Two-electron density-matrix bounds for carbamic acid (CH₃NO₂) with its H1–N–C–O1 dihedral at 110°, (8e, 8o)

The model geometry is planar Cs, with these bond lengths in Å: C–N 1.35; C–O1 1.35; C–O2 1.20; N–H1 1.00; N–H2 1.00; O1–H3 0.97. Angles: O1–C–N 111°, O2–C–N 126°, H1–N–C 119°, H2–N–C 120°, H3–O1–C 109°. Dihedrals: O1–C–N–H1 180°, H3–O1–C–N 180°. From there the two halves turn rigidly about C–N, until the dihedral H1–N–C–O1 is 110°. H is the Coulomb Hamiltonian of 8 electrons in the 8 natural orbitals of a singlet CASSCF/cc-pVDZ solution, with 12 inner orbitals kept full. This finite model is defined by its integrals in double precision, and its lower bounds say nothing about the continuum.

Orbitals (main atomic weights):
1: σ(C–N); N 2p 33%, N 2s 21%, C 2p 19%
2: σ(N–H1); N 2p 53%, H1 1s 31%
3: σ(C–O2); O2 2p 58%, C 2p 26%
4: π(C–O2); O2 2p 69%, C 2p 28%
5: π*(C–O2); C 2p 57%, O2 2p 29%
6: σ*(C–O2); C 2s 38%, O2 2p 20%, C 2p 14%
7: σ*(N–H1); H1 1s 57%, N 2p 23%
8: σ*(C–N); C 2p 40%, N 2p 28%

The determinant Φ with occupations |22220000⟩ lies at −243.8132 hartree. E is H's lowest singlet eigenvalue, in millihartree (mEh) from there, and −E will be called the correlation energy. How closely does each positivity condition bound E, and what does it forbid?

Energy bounds are rounded outwards (lower ones down, upper ones up). The gaps and percentages that follow come from the printed numbers, and are rounded down where marked ≥.

⟨H⟩ is linear in the one- and two-electron density matrices (the moments), so its minimum under conditions that every state obeys is a lower bound, here certified in interval arithmetic. The minimizing moments are called the optimum. With annihilators a, occupations n = a†a and their total N, ⟨B†B⟩ ≥ 0 for any linear combination B of monomials aa (D), a†a† (Q) or a†a (G). For aaa (T1) or a†aa (T2), the three-electron terms cancel in ⟨B†B + BB†⟩ ≥ 0. The moments are spin-invariant, and obey the sum rules ⟨X(N − 8)⟩ = ⟨XS_z⟩ = 0 for X = 1 or a†a. So the 8 electrons form 10 singlet and 18 triplet pairs, as do the 8 holes. The 1,108 distinct moments fill blocks of these sizes.
operators | size
D, Q, spin 0 | 36
D, Q, spin 1 | 28
G, spin 0 | 64
G, spin 1 | 64
T1, spin 1/2 | 168
T1, spin 3/2 | 56
T2, spin 1/2 | 512
T2, spin 3/2 | 224

H couples Φ by V = 178 mEh to a function with occupations |22202000⟩ that lies Δ = 1071 above it, so those two alone reach about Δ/2 − √(V² + Δ²/4) = −29. Full CI (1,764 singlet functions) gives a state Ψ with the leading weights |22220000⟩ 0.951, |22202000⟩ 0.018, |22111100⟩ 0.0091, |20220020⟩ 0.0051, |22020200⟩ 0.0028, |02220002⟩ 0.0016 and occupations 1.987, 1.983, 1.980, 1.950, 0.050, 0.021, 0.016, 0.013. Ψ proves E ≤ −105.395 and is numerically exact, so a lower bound's gap to that is its own slack. Among cheaper upper bounds, CISD (153 functions) gives −101.5, CISDT (569 functions) gives −101.9 and CISDTQ (1,195 functions) gives −105.343.

In the ladder, Pauli caps each spin orbital at one electron. An eigenvalue is the least value of a condition's mean square over B with coefficients of norm 1, and the last column has those below −10⁻⁵ of the next two conditions, at each optimum.
conditions | E ≥ | gap | gap over −E | seconds | eigenvalues
D | −6255 | 6149.605 | 5835% | 1 | Q −3.0, G −12
D+Pauli | −5026 | 4920.605 | 4669% | 0.8 | Q −1.0, G −6.0
DQ | −397 | 291.605 | 277% | 0.8 | G −0.85, T1 −0.18
DG | −114.95 | 9.555 | 9.1% | 1.1 | Q −0.018, T1 −0.018
DQG | −112.23 | 6.835 | 6.5% | 1.2 | T1 −0.0047, T2 −0.0070
DQG+T1 | −107.154 | 1.759 | 1.7% | 3.0 | T2 −0.0023
DQG+T2 | −105.612 | 0.217 | 0.21% | 32 | –
DQG+T1+T2 | −105.611 | 0.216 | 0.20% | 31 | –

D alone lets orbital 3 [σ(C–O2)] hold 3.51 electrons, and Pauli closes 20% of the D gap.

The D+Pauli optimum violates Q, for example on orbital 3 [σ(C–O2)]. For B = a†₃↑a†₃↓, B†B = (1−n₃↑)(1−n₃↓) = 1 − n₃↑ − n₃↓ + n₃↑n₃↓ has the mean 0.004 in Ψ, but −0.847 in that optimum. In all, Q closes 94% of the D+Pauli gap. Imposing this inequality alone gives E ≥ −4898, or 2.8% of the gain from Q.

The DQ optimum violates G, for example on orbitals 6 [σ*(C–O2)] and 7 [σ*(N–H1)]. For B = a†₇↑a₆↓, B†B = n₆↓(1−n₇↑) = n₆↓ − n₆↓n₇↑ has the mean 0.010 in Ψ, but −0.043 in that optimum. In all, G closes 98% of the DQ gap. Imposing this inequality alone gains next to nothing. All of G on these 2 orbitals gives E ≥ −395, or 0.7% of the gain from G.

The DG optimum violates Q, for example on orbitals 1 [σ(C–N)], 4 [π(C–O2)] and 5 [π*(C–O2)]. Take B₁ = a†₅↑a†₅↓, B₂ = a†₄↑a†₄↓ and B₃ = a†₁↑a†₁↓.
rounded mean of | Ψ | DG
B₁†B₁ = (1−n₅↑)(1−n₅↓) = 1 − n₅↑ − n₅↓ + n₅↑n₅↓ | 0.969 | 0.970
B₂†B₂ = (1−n₄↑)(1−n₄↓) = 1 − n₄↑ − n₄↓ + n₄↑n₄↓ | 0.019 | 0.020
B₃†B₃ = (1−n₁↑)(1−n₁↓) = 1 − n₁↑ − n₁↓ + n₁↑n₁↓ | 0.004 | 0.004
B₁†B₂ = a₅↓a₅↑a†₄↑a†₄↓ = a†₄↑a†₄↓a₅↓a₅↑ | −0.135 | −0.143
B₁†B₃ = a₅↓a₅↑a†₁↑a†₁↓ = a†₁↑a†₁↓a₅↓a₅↑ | −0.008 | −0.042
B₂†B₃ = a₄↓a₄↑a†₁↑a†₁↓ = a†₁↑a†₁↓a₄↓a₄↑ | 0.001 | −0.001
For B = B₁ + 5B₂ + 4B₃, the last column gives ⟨B†B⟩ = 0.970 + 25×0.020 + 16×0.004 − 10×0.143 − 8×0.042 − 40×0.001 = −0.272, against 0.134 in Ψ. In all, Q closes 28% of the DG gap. Imposing this 3×3 block alone gives E ≥ −114.87, or 2.9% of the gain from Q. All of Q on these 3 orbitals gives E ≥ −114.87, or 2.9% of that gain.

The DQG optimum violates T1, for example on orbitals 1 [σ(C–N)], 2 [σ(N–H1)], 4 [π(C–O2)], 5 [π*(C–O2)], 6 [σ*(C–O2)] and 8 [σ*(C–N)]. Take B₁ = a₈↑a₆↓a₄↑, B₂ = a₈↑a₅↓a₂↑ and B₃ = a₈↑a₅↓a₁↑ (braces are anticommutators).
rounded mean of | Ψ | DQG
{B₁†, B₁} = n₄↑n₆↓n₈↑ + (1−n₄↑)(1−n₆↓)(1−n₈↑) = 1 − n₄↑ − n₆↓ − n₈↑ + n₄↑n₆↓ + n₄↑n₈↑ + n₆↓n₈↑ | 0.0219 | 0.0214
{B₂†, B₂} = n₂↑n₅↓n₈↑ + (1−n₂↑)(1−n₅↓)(1−n₈↑) | 0.0073 | 0.0045
{B₃†, B₃} = n₁↑n₅↓n₈↑ + (1−n₁↑)(1−n₅↓)(1−n₈↑) | 0.0028 | 0.0016
{B₁†, B₂} = [n₈↑ + (1−n₈↑)]a†₄↑a†₆↓a₅↓a₂↑ = a†₄↑a†₆↓a₅↓a₂↑ | 0.0013 | 0.0021
{B₁†, B₃} = [n₈↑ + (1−n₈↑)]a†₄↑a†₆↓a₅↓a₁↑ = a†₄↑a†₆↓a₅↓a₁↑ | 0.0020 | 0.0038
{B₂†, B₃} = [n₅↓n₈↑ − (1−n₅↓)(1−n₈↑)]a†₂↑a₁↑ = −(1 − n₅↓ − n₈↑)a†₂↑a₁↑ | −0.0020 | −0.0030
For B = B₁ − 2B₂ − 3B₃, the last column gives ⟨B†B + BB†⟩ = 0.0214 + 4×0.0045 + 9×0.0016 − 4×0.0021 − 6×0.0038 − 12×0.0030 = −0.0134, against 0.0351 in Ψ. In all, T1 closes 74% of the DQG gap. Imposing this 3×3 block alone gives E ≥ −112.20, or 0.6% of the gain from T1. All of T1 on these 6 orbitals gives E ≥ −111.37, or 17% of that gain.

The DQG optimum violates T2, for example on orbitals 3 [σ(C–O2)], 5 [π*(C–O2)] and 6 [σ*(C–O2)]. Take B₁ = a†₆↓a₅↑a₃↑ and B₂ = a†₅↓a₆↑a₃↑.
rounded mean of | Ψ | DQG
{B₁†, B₁} = n₃↑n₅↑(1−n₆↓) + (1−n₃↑)(1−n₅↑)n₆↓ = n₆↓ + n₃↑n₅↑ − n₃↑n₆↓ − n₅↑n₆↓ | 0.0227 | 0.0227
{B₂†, B₂} = n₃↑(1−n₅↓)n₆↑ + (1−n₃↑)n₅↓(1−n₆↑) | 0.0022 | −0.0001
{B₁†, B₂} = −[n₃↑ + (1−n₃↑)]a†₅↑a†₅↓a₆↓a₆↑ = −a†₅↑a†₅↓a₆↓a₆↑ | −0.0030 | −0.0036
The last column's −0.0001 for B₂ is already impossible, and the cross term makes it worse. For B = B₁ + 4B₂, ⟨B†B + BB†⟩ = 0.0227 − 16×0.0001 − 8×0.0036 = −0.0077, against 0.0339 in Ψ. In all, T2 closes 97% of the DQG gap. Imposing this 2×2 block alone gains next to nothing. All of T2 on these 3 orbitals gives E ≥ −112.21, or 0.3% of the gain from T2.

T2 closes 88% of the DQG+T1 gap. Its eigenvalue −0.0023 at that optimum belongs to B = 0.54 n₅↑a₄↑ + 0.37 n₅↓a₄↑ − 0.30 n₄↓a₄↑ − 0.26 a†₆↑a₅↑a₃↑ − 0.20 a†₄↓a₅↓a₅↑ + …

The optima's moments, here and above, are uncertified. In this selection, n with no arrow counts both spins, and S is an orbital's spin.
rounded mean of | Ψ | DQG+T1+T2 | DQG+T1 | DQG | DQ
n₁ | 1.987 | 1.987 | 1.987 | 1.985 | 1.914
n₂ | 1.983 | 1.983 | 1.982 | 1.982 | 1.867
n₃ | 1.980 | 1.979 | 1.979 | 1.978 | 1.863
n₄ | 1.950 | 1.950 | 1.949 | 1.945 | 1.859
n₅ | 0.050 | 0.050 | 0.052 | 0.055 | 0.141
n₆ | 0.021 | 0.021 | 0.022 | 0.022 | 0.134
n₇ | 0.016 | 0.017 | 0.017 | 0.018 | 0.138
n₈ | 0.013 | 0.013 | 0.013 | 0.015 | 0.083
a†₅↑a†₅↓a₄↓a₄↑ | −0.135 | −0.135 | −0.137 | −0.139 | −0.290
a†₇↑a†₇↓a₂↓a₂↑ | −0.072 | −0.072 | −0.073 | −0.074 | −0.101
a†₆↑a†₆↓a₃↓a₃↑ | −0.054 | −0.055 | −0.055 | −0.056 | −0.128
S₄·S₅ | −0.007 | −0.007 | −0.007 | −0.006 | −0.002
S₃·S₆ | −0.006 | −0.006 | −0.007 | −0.007 | 0.001

So −105.611 ≤ E ≤ −105.395. CISD provably holds at least 101.5/112.23 ≥ 90.4% of the correlation energy by DQG, and 101.5/105.611 ≥ 96.1% by DQG+T1+T2.